Six quantum particles joined as a network of 7 bonds: bounds from springs

Six distinguishable particles of mass 1 move in the three-dimensional continuum at zero total momentum. They are bonded along 12, 13, 15, 23, 26, 34, 45, and H = Σpᵢ²/2mᵢ + Σ_bonds v(r), with ħ = 1. Bound the ground-state energy E for v = −1/r and v = r.

Bounds are rounded outwards (lower ones down, upper ones up), and the constants in their formulas in the safe direction. Percentages come from the printed numbers.

If the kinetic energy is at least Σap², with each p conjugate to its bond, then E is at least the sum of the lowest levels e(a) of ap² + v. The naive split divides each particle's 1/2m equally among its bonds. Any springs kr²/2 on the bonds give a split that wastes nothing: if their ground state has ⟨r²⟩ = (3/2)D on a bond, then a = kD²/2 and p = Σₗ⟨rₗ·r⟩pₗ/⟨r²⟩ (optimized Hall–Post). In the tables D, a and e are rounded down in turn, and sums count each bond of a row. For k = 1 the normal modes' z = ω² solve (z − 2)(z² − 5z + 3)(z² − 7z + 11) = 0, and are 0.6972, 2, 2.382, 4.303, 4.618, so Σω = ΣD ≈ 8.016.
bonds | naive a | D | a
12, 23 | 1/6 + 1/6 = 1/3 | 1.071163 | 0.573695
13 | 1/6 + 1/6 = 1/3 | 1.031618 | 0.532117
15, 34 | 1/6 + 1/4 = 5/12 | 1.160183 | 0.673012
26 | 1/6 + 1/2 = 2/3 | 1.326600 | 0.879933
45 | 1/4 + 1/4 = 1/2 | 1.194936 | 0.713936

For v = −1/r, scaling gives e(a) = −0.25/a. The best springs obey k ∝ 1/D^(3/2), solved by iteration (0.05 s) and rounded.
bond | naive e | e at k = 1 | tuned k | D | a | e
12 (×2) | −0.7500 | −0.4358 | 0.92 | 1.1373 | 0.5949 | −0.4203
13 | −0.7500 | −0.4699 | 1 | 1.0778 | 0.5808 | −0.4305
15 (×2) | −0.6000 | −0.3715 | 0.69 | 1.3792 | 0.6562 | −0.3810
26 | −0.3750 | −0.2842 | 0.35 | 2.1687 | 0.8230 | −0.3038
45 | −0.5000 | −0.3502 | 0.62 | 1.4822 | 0.6810 | −0.3672
Summing over bonds gives E ≥ −4.3250 (naive), −2.7189 (k = 1) and −2.7041 (tuned k). Parabolas α + 0.0563 kr²/2 that touch v lie above it, so envelope theory gives Σα + (3/2)Σω ≤ −3.6045 + 10.1280 × √0.0563, and E ≤ −1.2013. A Gaussian with variances sD has ⟨H⟩ ≤ 2.5320/s − 4.8207/√s, so E ≤ −2.2945 at s = 1.1. Write it as exp(−ρ²/4s). Any function of this hyperradius ρ sees at most −0.67520∇² − 17.718/ρ in 15 dimensions, the operator that reproduces those terms, so E ≤ −2.3721. A sum of 50 Gaussians reaches −2.5493 (11 s).
Thus −2.7041 ≤ E ≤ −2.5493. Relative to the best upper bound, the three splits fall short by 70%, 6.7% and 6.1%, and the envelope misses by 53%. Tuning the springs closes 9% of the gap left at k = 1.

For v = r, scaling gives e(a) ≥ 2.3381 a^(1/3). The best springs obey k ∝ 1/√D, solved by iteration (0.05 s) and rounded.
bond | naive e | e at k = 1 | tuned k | D | a | e
12 (×2) | 1.621 | 1.94277 | 0.98 | 1.085317 | 0.577177 | 1.94670
13 | 1.621 | 1.89466 | 1 | 1.041674 | 0.542542 | 1.90695
15 (×2) | 1.746 | 2.04897 | 0.93 | 1.199271 | 0.668786 | 2.04468
26 | 2.042 | 2.24050 | 0.85 | 1.432342 | 0.871931 | 2.23369
45 | 1.855 | 2.08969 | 0.92 | 1.242034 | 0.709618 | 2.08547
Summing over bonds gives E ≥ 12.252 (naive), 14.20833 (k = 1) and 14.20887 (tuned k). Parabolas α + 0.743 kr²/2 that touch v lie above it, so envelope theory gives Σα + (3/2)Σω ≤ 5.017 + 11.640 × √0.743, and E ≤ 15.051. A Gaussian with variances sD has ⟨H⟩ ≤ 2.9099/s + 12.137 √s, so E ≤ 14.250 at s = 0.613. Functions of its hyperradius see at most −0.77598∇² + 3.1864 ρ in 15 dimensions, so E ≤ 14.240. A sum of 50 Gaussians reaches 14.222 (2.7 s).
Thus 14.20887 ≤ E ≤ 14.222. Relative to the best upper bound, the three splits fall short by 14%, 0.096% and 0.092%, and the envelope misses by 5.8%. Tuning the springs closes 4% of the gap left at k = 1.